Stability against breakup of t d π⁻ μ⁻

Four point charges move in continuous three-dimensional space, with H = Σ pᵢ²/2mᵢ + Σᵢ<ⱼ qᵢqⱼ/rᵢⱼ and ħ = 1. Particles 1 to 4 are t, d, π⁻, μ⁻, with charges +1, +1, −1, −1 and masses 26.58, 17.75, 1.321, 1 in muon masses, so that energies are in muonic hartree. Only Coulomb forces act, and nothing decays. E is the bottom of the spectrum, at zero total momentum. Labels such as 13 name groups of particles. Is there a bound state, and by how much?

All bounds are rounded outwards (lower ones down, upper ones up), with T and the required −V rounded up. Percentages come from the printed numbers and, except the first trial function's, are rounded down.

By the HVZ theorem the continuum starts at the lowest breakup into two fragments. A trial energy proves binding only against lower bounds on those. A fragment with no attraction counts as 0, and a pair with attraction −g/r and ν = 1/mᵢ + 1/mⱼ has −g²/(2ν). Triples are bounded below by a verified local energy (Barta) or by their pairs. Upper bounds come from Gaussians or from their own breakups. Rounded outwards:
13 (t π⁻): g = 1, ν = 1/26.58 + 1/1.321, energy [−0.62923, −0.62922]
14 (t μ⁻): g = 1, ν = 1/26.58 + 1, energy [−0.48188, −0.48187]
23 (d π⁻): g = 1, ν = 1/17.75 + 1/1.321, energy [−0.61475, −0.61474]
24 (d μ⁻): g = 1, ν = 1/17.75 + 1, energy [−0.47334, −0.47333]
123 (t d π⁻): [−0.69787, −0.69627], at least 10% below its pair 13
124 (t d μ⁻): [−0.53992, −0.53857], at least 11% below its pair 14
134 (t π⁻ μ⁻): [−0.63243, −0.62922], not shown to be below its pair 13
234 (d π⁻ μ⁻): [−0.61582, −0.61474], not shown to be below its pair 23

The breakups are:
fragments | their charges | energy
13 + 24 | 0, 0 | [−1.10257, −1.10255]
14 + 23 | 0, 0 | [−1.09663, −1.09661]
123 + 4 | +1, −1 | [−0.69787, −0.69627]
134 + 2 | −1, +1 | [−0.63243, −0.62922]
234 + 1 | −1, +1 | [−0.61582, −0.61474]
124 + 3 | +1, −1 | [−0.53992, −0.53857]
12 + 34 | +2, −2 | 0
The lowest is 13 + 24.

A first trial function is exp(−Σ aᵢⱼrᵢⱼ²), with a₁₃ = 0.45, a₁₄ = 0.0018, a₂₃ = 0.0029, a₂₄ = 0.25 and the rest zero. Its kinetic energy is (3/2)Σaν ≈ (3/2)(0.45 × 0.7946 + 0.0018 × 1.038 + 0.0029 × 0.8133 + 0.25 × 1.056) ≈ 0.939. Each ⟨1/r⟩ is √(8/(πΩ)), where Ω is the pair's resistance in a network of conductances aᵢⱼ: Ω₁₂ = 214.2, Ω₁₃ = 2.217, Ω₁₄ = 215.1, Ω₂₃ = 213.7, Ω₂₄ = 3.982, Ω₃₄ = 214.6. The potential energy is 0.1090 − 1.072 − 0.1088 − 0.1092 − 0.7997 + 0.1089 ≈ −1.872. The total, about −0.933, is 15% short of −1.10257.

Sums of such Gaussians, with every aᵢⱼ locally optimized as a random search adds terms, under a growing cap on their widths, give in ball arithmetic the upper bounds U. Margins are relative, and rounded down.
Gaussians | U | margin below −1.10257 | seconds
1 | −0.934 | −15.3% | 0.2
3 | −1.066 | −3.32% | 0.7
8 | −1.148 | 4.12% | 1.3
20 | −1.19119 | 8.03% | 2.9
60 | −1.20351 | 9.15% | 6.4
200 | −1.20479 | 9.27% | 21

U first passes −1.10257 with eight Gaussians. The system is bound, by at least 0.102. A separate comparison with the clamped-nuclei curve of H₂ gives E ≥ −1.4118, so the binding energy is at most 0.310.

In the last trial state (⟨1/r⟩ is rounded so as to raise the energy, and ⟨r⟩ is uncertified):
pairs | qᵢqⱼ | ⟨1/r⟩ | ⟨r⟩ | ⟨r⟩ of the pair alone
12 | +1 | 0.65829 | 1.71 | –
13 | −1 | 1.0170 | 1.48 | 1.19
14 | −1 | 0.81730 | 1.79 | 1.56
23 | −1 | 0.98452 | 1.52 | 1.22
24 | −1 | 0.81441 | 1.79 | 1.58
34 | +1 | 0.56541 | 2.28 | –
Its potential energy is thus V ≤ −2.4095, and its kinetic energy is found to be T ≤ 1.0358/m₁ + 0.98425/m₂ + 0.82139/m₃ + 0.48861/m₄. For other masses the same state, best dilated, gives E ≤ −V²/(4T). That proves binding if it's below each breakup whose fragments don't have opposite charges, since a 1/r tail binds any that do. For example:
change | T | E ≤ | those breakups ≥ | verdict
m₁ × 0.8 | 1.2146 | −1.1949 | −1.0953 (13 + 24) | bound
m₁ × 1.25 | 1.1971 | −1.2124 | −1.1086 (13 + 24) | bound
m₂ × 0.8 | 1.2187 | −1.1909 | −1.0964 (13 + 24) | bound
m₂ × 1.25 | 1.1938 | −1.2158 | −1.1077 (13 + 24) | bound
m₃ × 0.8 | 1.3603 | −1.0669 | −0.9816 (13 + 24) | bound
m₃ × 1.25 | 1.0805 | −1.3432 | −1.2507 (13 + 24) | bound
m₄ × 0.8 | 1.3270 | −1.0937 | −1.0120 (13 + 24) | bound
m₄ × 1.25 | 1.1072 | −1.3108 | −1.2132 (13 + 24) | bound
At the original masses it's enough that −V ≥ 2.3052 > √(4 × 1.2049 × 1.10257). The repulsions add up to at most 1.224 and can only raise thresholds, so they could all be 8.5% stronger.

Suppose that only one level of the trial state's symmetry lay below ρ = −1.10257, which isn't proved. With the state's variance of 0.0624 and ρ − U ≥ 0.102, Temple's inequality would give E ≥ −1.204797 − 0.0624/0.102 ≥ −1.817, no better than −1.4118. A further calculation, which weights the residual by the inverse kinetic energy (Lehmann and Goerisch), would give −1.20685. Without the hypothesis, this shows only that some level lies between that value and ρ.